Ground-state phase diagram of the Ising model on the stuffed kagome lattice

The infinite stuffed kagome lattice consists of the integer points (x, y), of type A where x and y are both even and B elsewhere, with metric R² = x² + xy + y². Each site has a spin σ = ±1, and H = Σ J σᵢσⱼ + Σ Y σᵢσⱼσₖσₗ, counting each pair once, with couplings labelled by symmetry class. Y acts on every image of the rhombus (0,0), (1,0), (0,1), (1,1) (3/2 per site).

class | R² | example | pairs per site
1 | 1 | (0,0) to (1,0), A–B | 3/2
1′ | 1 | (1,0) to (0,1), B–B | 3/2
2 | 3 | (0,0) to (1,1), A–B | 3/2

Bound the ground-state energy per site, E₀, for all real J₁, J₁′, J₂ and Y.

With spatial averages C = ⟨σᵢσⱼ⟩ and U = ⟨σᵢσⱼσₖσₗ⟩, the energy per site is E = (3/2)J₁C₁ + (3/2)J₁′C₁′ + (3/2)J₂C₂ + (3/2)YU. An inequality that holds in every state of a small cluster can be averaged over all the cluster's symmetry images. That makes it a linear constraint on these moments in any configuration, periodic or not. Below, a, b, c, … are the values on a cluster's sites, in order, and brackets give the classes of their pairs.

On the rhombus a (0,0), b (1,0), c (0,1), d (1,1), add these lines, whose means follow the arrows:
  −bc → −C₁′
  −ad → −C₂
  abcd → U
Over 2⁴ states the least sum is −1, so L₁ = 1 − C₁′ − C₂ + U ≥ 0.
On the sites of L₁, add:
  −bc → −C₁′
  ad → C₂
  −abcd → −U
Over 2⁴ states the least sum is −1, so L₂ = 1 − C₁′ + C₂ − U ≥ 0.
On the rhombus a (0,0), b (1,0), c (0,1), d (1,1) [ab, ac in class 1; bc, bd, cd in 1′; ad in 2; abcd in U], ⟨(1−a)(1+b)(1+c)(1−d) + (1+a)(1−b)(1−c)(1+d)⟩ = 2 − 4C₁ − 2C₁′ + 2C₂ + 2U, so L₃ = 1 − 2C₁ − C₁′ + C₂ + U ≥ 0.
On the sites of L₃, ⟨(1−a)(1−b)(1−c)(1+d) + (1+a)(1+b)(1+c)(1−d)⟩ = 2 + 4C₁ − 2C₁′ − 2C₂ − 2U, so L₄ = 1 + 2C₁ − C₁′ − C₂ − U ≥ 0.
On the sites of L₃, ⟨(1−a)(1+b)(1+c)(1+d) + (1+a)(1−b)(1−c)(1−d)⟩ = 2 − 4C₁ + 6C₁′ − 2C₂ − 2U, so L₅ = 1 − 2C₁ + 3C₁′ − C₂ − U ≥ 0.
On the sites of L₃, ⟨(1−a)(1−b)(1−c)(1−d) + (1+a)(1+b)(1+c)(1+d)⟩ = 2 + 4C₁ + 6C₁′ + 2C₂ + 2U, so L₆ = 1 + 2C₁ + 3C₁′ + C₂ + U ≥ 0.

These enclose a polytope with 6 vertices. As E is linear, its least value at a vertex bounds E₀ from below.

vertex | k with Lₖ = 0 | C₁ | C₁′ | C₂ | U | E
I | 1, 2, 3, 4, 5 | 1 | 1 | 1 | 1 | (3J₁ + 3J₁′ + 3J₂ + 3Y)/2
II | 1, 3, 5, 6 | 1/3 | −1/3 | 1/3 | −1 | (J₁ − J₁′ + J₂ − 3Y)/2
III | 2, 4, 5, 6 | −1/3 | −1/3 | −1/3 | 1 | (3Y − J₁ − J₁′ − J₂)/2
IV | 1, 2, 3, 4, 6 | −1 | 1 | −1 | −1 | (3J₁′ − 3J₁ − 3J₂ − 3Y)/2
V | 2, 3, 5, 6 | 1/3 | −1/3 | −1 | 1/3 | (J₁ − J₁′ − 3J₂ + Y)/2
VI | 1, 4, 5, 6 | −1/3 | −1/3 | 1 | −1/3 | (3J₂ − J₁ − J₁′ − Y)/2

Periodic structures realize these:
I: σ = +1 everywhere.
II: σ = −1 only at (1,0), with periods (2,0), (0,2) (4-site cell).
III: σ = −1 only where y ≡ 0 mod 2 (4-site cell).
IV: σ = +1 on type A and σ = −1 on type B.
V: σ = +1 only at (0,0), (0,1), (3,1), (0,2), (1,2), with periods (2,2), (−2,4) (12-site √3×√3 cell).
VI: σ = −1 only where x − y ≡ 0 mod 3 (12-site √3×√3 cell).

As all 6 are realized, the bound is always exact. A realized vertex is a ground state wherever no adjacent vertex (in brackets) is lower, for example:
IV: J₁ + J₂ + Y ≥ 0 (I), J₁ + J₂ ≥ J₁′ (II), J₁ + J₂ + 3Y ≥ 2J₁′ (III), J₁ + Y ≥ J₁′ (V), J₁ + 3J₂ + Y ≥ 2J₁′ (VI).
V: J₁ + 2J₁′ + 3J₂ + Y ≥ 0 (I), J₂ ≥ Y (II), J₂ + Y ≥ J₁ (III), J₁′ ≥ J₁ + Y (IV).
VI: J₁ + J₁′ + Y ≥ 0 (I), J₁ ≥ J₂ + Y (II), Y ≥ J₂ (III), 2J₁′ ≥ J₁ + 3J₂ + Y (IV).

The last table starts from the box in which each moment has its own range, and admits the Lₖ by cluster size. It counts the region's vertices and those that a structure realizes. The searches whose results were kept took 0.09 s, with candidate clusters and inequalities already listed.

inequalities | vertices | realized | relative volume
none | 16 | 2 | 20.3
up to 4 sites | 6 | 6 | 1.00